Frustrating spins 1/2 on a pair of edge-sharing tetrahedra

All 6 sites have spin s = 1/2. H = Σ J Sᵢ·Sⱼ over 11 bonds:
J = 2 on 1–4, 2–4
J = 1 on 1–3, 1–5, 1–6, 2–3, 2–5, 2–6
J = x on 1–2, 3–4, 5–6
As x rises from 0, bound the first point x* at which the ground state's total spin changes.

Bounds are rounded outwards (lower ones down, upper ones up), and the intercepts and slopes of the states' lines are rounded up. Percentages come from the printed bounds.

Write H = A + xB. For x ≤ 0, Lieb–Mattis applies to the sublattices {1,2} and {3,4,5,6}, of spins 2×1/2 = 1 and 4×1/2 = 2, so S = 1. Let E be the lowest energy with S = 1, and F that of the other 3 sectors. Certified diagonalization (<0.1 s) gives, at x = 0:
S | multiplets | energy ≥ | slope ⟨B⟩ ≤
0 | 5 | −3.001 | −0.249
1 | 9 | −3.851 | 0.730
2 | 5 | −1.501 | 0.684
3 | 1 | 2.499 | 0.751

Split B into solvable pieces:
  S₁·S₂ ≥ −(1/2)×(1/2 + 1) = −0.75
  S₃·S₄ ≥ −(1/2)×(1/2 + 1) = −0.75
  S₅·S₆ ≥ −(1/2)×(1/2 + 1) = −0.75
So B ≥ −0.75 − 0.75 − 0.75 = −2.25. By Weyl, F ≥ −3.001 − 2.25x while E's state at x = 0 gives E ≤ −3.85 + 0.73x, so x* ≥ 0.849/2.98 ≥ 0.284.

E and F are concave, so they lie above their chords and below their states' lines ⟨A⟩ + x⟨B⟩. The spin holds while one of E's lines is under F's chords, and has changed once one of F's lines is under E's chords. A coarse scan first finds the spin changed at x = 1, so start there.
x = 1: E ≥ −3.133 with line −3.833 + 0.702x, and F ≥ −3.251 (S = 0) with line −2.999 − 0.249x.
  −3.833 + 0.702x minus F's chord is −0.832 at 0 and 0.12 at 1, so x* ≥ 1×0.832/0.952 ≥ 0.8739.
  S = 0's line from x = 0, −2.999 − 0.249x, minus E's chord is 0.852 at 0 and −0.115 at 1, so x* ≤ 1×0.852/0.967 ≤ 0.8811.
x = 0.878: E ≥ −3.2189 with line −3.8392 + 0.7067x, and F ≥ −3.2196 (S = 0) with line −2.9999 − 0.2499x.
  −3.8392 + 0.7067x minus F's chord is −0.8382 at 0 and 0.0008826 at 0.878, so x* ≥ 0.878×0.8382/0.8390826 ≥ 0.8770.
  −2.9999 − 0.2499x minus E's chord is 0.8511 at 0 and −0.0004122 at 0.878, so x* ≤ 0.878×0.8511/0.8515122 ≤ 0.8776.

So 0.8770 ≤ x* ≤ 0.8776. The width is 0.068% of the lower end, and Weyl's bound reached 32% of that end. To first order in x, S = 0 would cross at (−3.001 + 3.851)/(0.73 + 0.249) ≈ 0.868. Classical spins start to cant near 1.00. Further diagonalization finds a ground state with S = 0 at x = 0.88, 1, 1.5, 2, 3, 5 and 10.